Is there a complete gap above band 2 of a hexagonal lattice with space group P6₃mc?

An atom in the infinite continuum has H = −∇² + V with

V = 2.5 [sin x − sin y − sin(x − y)] cos z + 2.5 [sin 2x − sin 2y − sin(2x − 2y)] sin z.

The coordinates are the phases bᵢ·r of the cell's reciprocal basis, so ∇² = ∂x² + ∂x∂y + ∂y² + 1.5∂z², with energies in units of ħ²b₁²/2m. Reciprocal vectors G = (h, j, l) have integer entries, and |G|² = h² + hj + j² + 1.5l². Bound Δ = min E₃(k) − max E₂(k), over the whole Brillouin zone of the primitive cell.

Bounds are rounded outwards (lower ones down, upper ones up), and squared distances are rounded up. Percentages and bounds on Δ come from the printed numbers, unless marked “before rounding” or “by slope”.

Term by term V ≥ −(2.5×3 + 2.5×3) = −15, and subdividing the cell proves V ≥ v = −9.19. Treated as separate oscillators (uncertified), the wells give Δ ≈ 2.1.

well at (in units of π) | per primitive cell | V | curvatures κ | quanta √(2κ) | lowest level
(2/3, 4/3, 3/4) | 2 | −9.19 | 11.5, 11.5, 13.8 | 4.80, 4.80, 5.25 | −1.77
(0.69, 0.34, 0.39) | 6 | −6.87 | 7.81, 12.8, 14.8 | 3.95, 5.06, 5.44 | 0.36

Symmetry and time reversal leave 1/24 of the zone, a polyhedron with corners Γ = (0, 0, 0), M = (1/2, 0, 0), K = (1/3, 1/3, 0), A = (0, 0, 1/2), L = (1/2, 0, 1/2) and H = (1/3, 1/3, 1/2), where |k|² ≤ 17/24. Plane waves up to a cutoff give upper bounds. On the rest H(k) ≥ d(G) = (|G| − |k|max)² − 9.19. If every d exceeds −0.9, subtracting Σ V|G⟩⟨G|V/(d + 0.9) over them (Schur) gives a lower matrix, whose levels below −0.9 are lower bounds at every k. Where a coarse search puts the edges, the two matrices give:

G² up to | waves | least d | E₂ at H | E₃ at K
3 | 27 | (√4 − 0.842)² − 9.19 ≈ −7.8 | ≤ −1.29, no lower bound | ≤ −0.10, no lower bound
6 | 59 | (√7 − 0.842)² − 9.19 ≈ −5.9 | ≤ −2.05, no lower bound | ≤ −0.82, no lower bound
10.5 | 149 | (√12 − 0.842)² − 9.19 ≈ −2.3 | ≤ −2.77, no lower bound | ≤ −1.12, no lower bound
16.5 | 271 | (√17.5 − 0.842)² − 9.19 ≈ 2.0 | [−3.11, −2.91] | [−1.39, −1.19]
22.5 | 451 | (√24 − 0.842)² − 9.19 ≈ 7.3 | [−2.982, −2.962] | [−1.2367, −1.2282]

With 451 waves, the symmetry points and corners show that Δ ≤ −1.22 + 2.97 = 1.75:

k | levels for V = 0 | lower bands, roughly | E₂ | E₃
Γ | 0, 1 (×6) | −3.0 | [−2.97, −2.95] | [−1.08, −1.06]
M | 1/4 (×2), 3/4 (×2) | −3.0 | [−2.98, −2.96] | [−1.22, −1.20]
K | 1/3 (×3) | −3.0 | [−2.99, −2.96] | [−1.24, −1.22]
A | 3/8 (×2), 11/8 (×12) | −3.0 | [−2.99, −2.96] | [−1.04, −1.02]
L | 5/8 (×4) | −3.0 | [−2.99, −2.96] | [−1.09, −1.07]
H | 17/24 (×6) | −3.0 | [−2.99, −2.96] | [−1.09, −1.07]

In between, use that H(k) − |k|² is affine in k. Cut the domain into eight cells and freeze the two lowest states of each centre. Their top Ritz value is at least E₂ and convex in k, so the corners prove E₂ ≤ −2.79:

corners (worst 6 cells) | top Ritz value there
(1/6, 1/6, 1/4), M, K, H | −2.91, −2.87, −2.89, −2.79
(1/6, 1/6, 1/4), M, L, H | −2.91, −2.80, −2.89, −2.87
Γ, A, (1/4, 0, 1/4), (1/6, 1/6, 1/4) | −2.83, −2.85, −2.94, −2.93
Γ, M, K, (1/6, 1/6, 1/4) | −2.83, −2.91, −2.89, −2.90
(1/6, 1/6, 1/4), A, L, H | −2.90, −2.84, −2.90, −2.88
(1/4, 0, 1/4), M, L, (1/6, 1/6, 1/4) | −2.94, −2.85, −2.85, −2.93

For E₃, cut the domain afresh, and in each cell add to the lower matrix a large multiple of the projector on the centre's two lowest states. That has rank two, so the least eigenvalue μ is still at most E₃. For any point c, μ − |k − c|² is concave in k, so its least value at the corners bounds the whole cell. With rounded entries this gives E₃ ≥ −1.30:

corners (worst 6 cells) | μ there | c | squared distance to c | least difference
Γ, M, K, (1/6, 1/6, 1/4) | −1.12, −1.24, −1.26, −1.16 | (0.27, 0.21, 0) | 0.18, 0.05, 0.03, 0.12 | −1.30
(1/6, 1/6, 1/4), M, L, H | −1.17, −1.22, −1.10, −1.10 | (0.44, 0.12, 0.18) | 0.08, 0.06, 0.17, 0.19 | −1.29
Γ, A, L, (1/6, 1/6, 1/4) | −1.10, −1.06, −1.15, −1.16 | (0.27, 0, 0.27) | 0.19, 0.16, 0.14, 0.03 | −1.29
(1/4, 0, 1/4), M, L, (1/6, 1/6, 1/4) | −1.15, −1.23, −1.11, −1.16 | (0.5, 0, 0.17) | 0.08, 0.05, 0.17, 0.10 | −1.28
(1/6, 1/6, 1/4), (5/12, 1/6, 1/4), K, H | −1.17, −1.19, −1.24, −1.10 | (0.33, 0.33, 0.16) | 0.10, 0.04, 0.04, 0.18 | −1.28
(1/6, 1/6, 1/4), M, K, (5/12, 1/6, 1/4) | −1.17, −1.22, −1.25, −1.19 | (0.33, 0.23, 0.06) | 0.10, 0.05, 0.02, 0.07 | −1.27

Conversely, E₂ ≥ −2.964 at Γ and E₃ ≤ −1.2282 at K, so Δ ≤ 1.7358. The slack is the distance to that, as a share of its size. Now bisect the worst cell repeatedly, each half keeping its parent's bound if that is better. Here the corner values and distances aren't rounded. For comparison, the last column uses only that √(E + 9.19) has slope at most 1 in k, with at least as many cells.

cells | max E₂ ≤ | min E₃ ≥ | Δ ≥ | slack | time | Δ ≥, by slope
3 + 3 | −2.67 | −1.33 | 1.34 | 23% | 3.2 s | −3.79
8 + 8 | −2.79 | −1.29 | 1.50 | 14% | 8.0 s | −2.53
40 + 40 | −2.905 | −1.245 | 1.660 | 4.4% | 37 s | −0.76
200 + 40 | −2.944 | −1.245 | 1.699 | 2.1% | 64 s | 0.45

So 1.699 ≤ Δ ≤ 1.7358, and the gap is complete. Before rounding, the cutoff's uncertainty in the two levels behind the upper bound makes up 51% of this interval. The cells that could still hold the edges are too spread out to locate them. The oscillator estimate is about 1.2 times the gap.

The same proof at other depths gives:

V scaled by | max E₂ | min E₃ | Δ
0.25 | [0.44, 0.46] | [0.24, 0.25] | [−0.22, −0.19]
0.5 | [−0.52, −0.50] | [−0.05, −0.03] | [0.45, 0.49]
0.75 | [−1.67, −1.65] | [−0.55, −0.53] | [1.10, 1.14]
1 | [−2.964, −2.944] | [−1.245, −1.2282] | [1.699, 1.7358]

The gap opens between 0.25 and 0.5 times this depth.